Temple and Schur bounds for Cu₄ as a cubane

All 4 sites are Cu²⁺ (s = 1/2). H = Σ J Sᵢ·Sⱼ over 6 bonds (model values, cm⁻¹):
J = 35 on 1–2
J = 34 on 2–4
J = 30 on 1–3, 1–4, 3–4
J = 25 on 2–3
Bound E(S), the lowest energy of total spin S, and find the ground state's spin.

Bounds are rounded outwards (lower ones down, upper ones up), and the squared elements w and the terms of Schur's sum are rounded up. Errors and differences come from the printed numbers.

With S(…) summing spins, H is H₀ = 30 S₁·S₄ + 34 S(1,4)·S₂ + 30 S(1,2,4)·S₃ plus V = S₁·S₂ − 5 S₂·S₃. If S(1,4) and S(1,2,4) have spins a and b, H₀ has Kambe's levels ε = −2 a(a+1) + 2 b(b+1) + 15 S(S+1) − 46.5. Piece by piece,
  S₁·S₂ ≥ −(1/2)×(1/2 + 1) = −0.75
  −5 S₂·S₃ ≥ −5×(1/2)×(1/2) = −1.25
So V ≥ −0.75 − 1.25 = −2.

By Weyl, a sector's nth level is at least its nth ε − 2; ρ is this bound for n = 2. Its first Kambe state has ⟨H⟩ = η ≥ E, where each bond of V adds J × projection factors × the dot product of the groups it joins. V's squared elements w to other states follow from 6j symbols, and only nonzero ones are listed. Temple gives E ≥ η − Σw/(ρ − η) if η < ρ. The Schur complement gives E ≥ L if L < ρ and Σ w/(ε − 2 − L) ≤ η − L.

S = 1, 3 multiplets: (a, b) = (1, 1/2) at ε = −19, (0, 1/2) at −15, (1, 3/2) at −13.
  η = −19 + 1×(1/2)×(−1) − 5×(−1/3)×(1/4) = −229/12, between −19.0834 and −19.0833, and ρ = −17.
  To (0, 1/2) at −15: w = 3/16 = 0.1875
  To (1, 3/2) at −13: w = 5²×2/9 < 5.556
  Temple: E ≥ −19.0834 − 5.7435/2.0833 ≥ −21.841, worse than Weyl's −21.
  Schur: L = −20.209 works, as 0.1875/3.209 + 5.556/5.209 ≤ 0.0585 + 1.0667 = 1.1252 ≤ 1.1256.

S = 0, 2 multiplets: (a, b) = (1, 1/2) at ε = −49, (0, 1/2) at −45.
  η = −49 + 1×(1/2)×(−1) − 5×(−1/3)×(−3/4) = −50.75, and ρ = −47.
  To (0, 1/2) at −45: w = 3/16 = 0.1875
  Temple: E ≥ −50.75 − 0.1875/3.75 ≥ −50.800.
  Schur: L = −50.8 works, as 0.1875/3.8 ≤ 0.0494 ≤ 0.05.

Diagonalization certifies −19.7487 ≤ E(1) ≤ −19.7486. Errors from that upper end, relative to η − E ≈ −19.0833 + 19.7486 = 0.6653, with Schur and Ritz keeping the lowest Kambe states exactly:
  Weyl: ≥ −21 (188%)
  Temple: ≥ −21.841 (315%)
  1 state: ≥ −20.209 (69%), ≤ −19.0833 (100%)
  2 states: ≥ −20.200 (68%), ≤ −19.148 (90%)
Second-order perturbation theory, −19.0833 − 0.1875/4 − 5.556/6 ≈ −20.056, is too low by 46% of η − E.

For other spins Weyl gives E(2) ≥ 45 from (1, 3/2). So S = 0 is lowest, by between −19.7487 + 50.75 = 31.0013 and −19.7486 + 50.8 = 31.0514 cm⁻¹.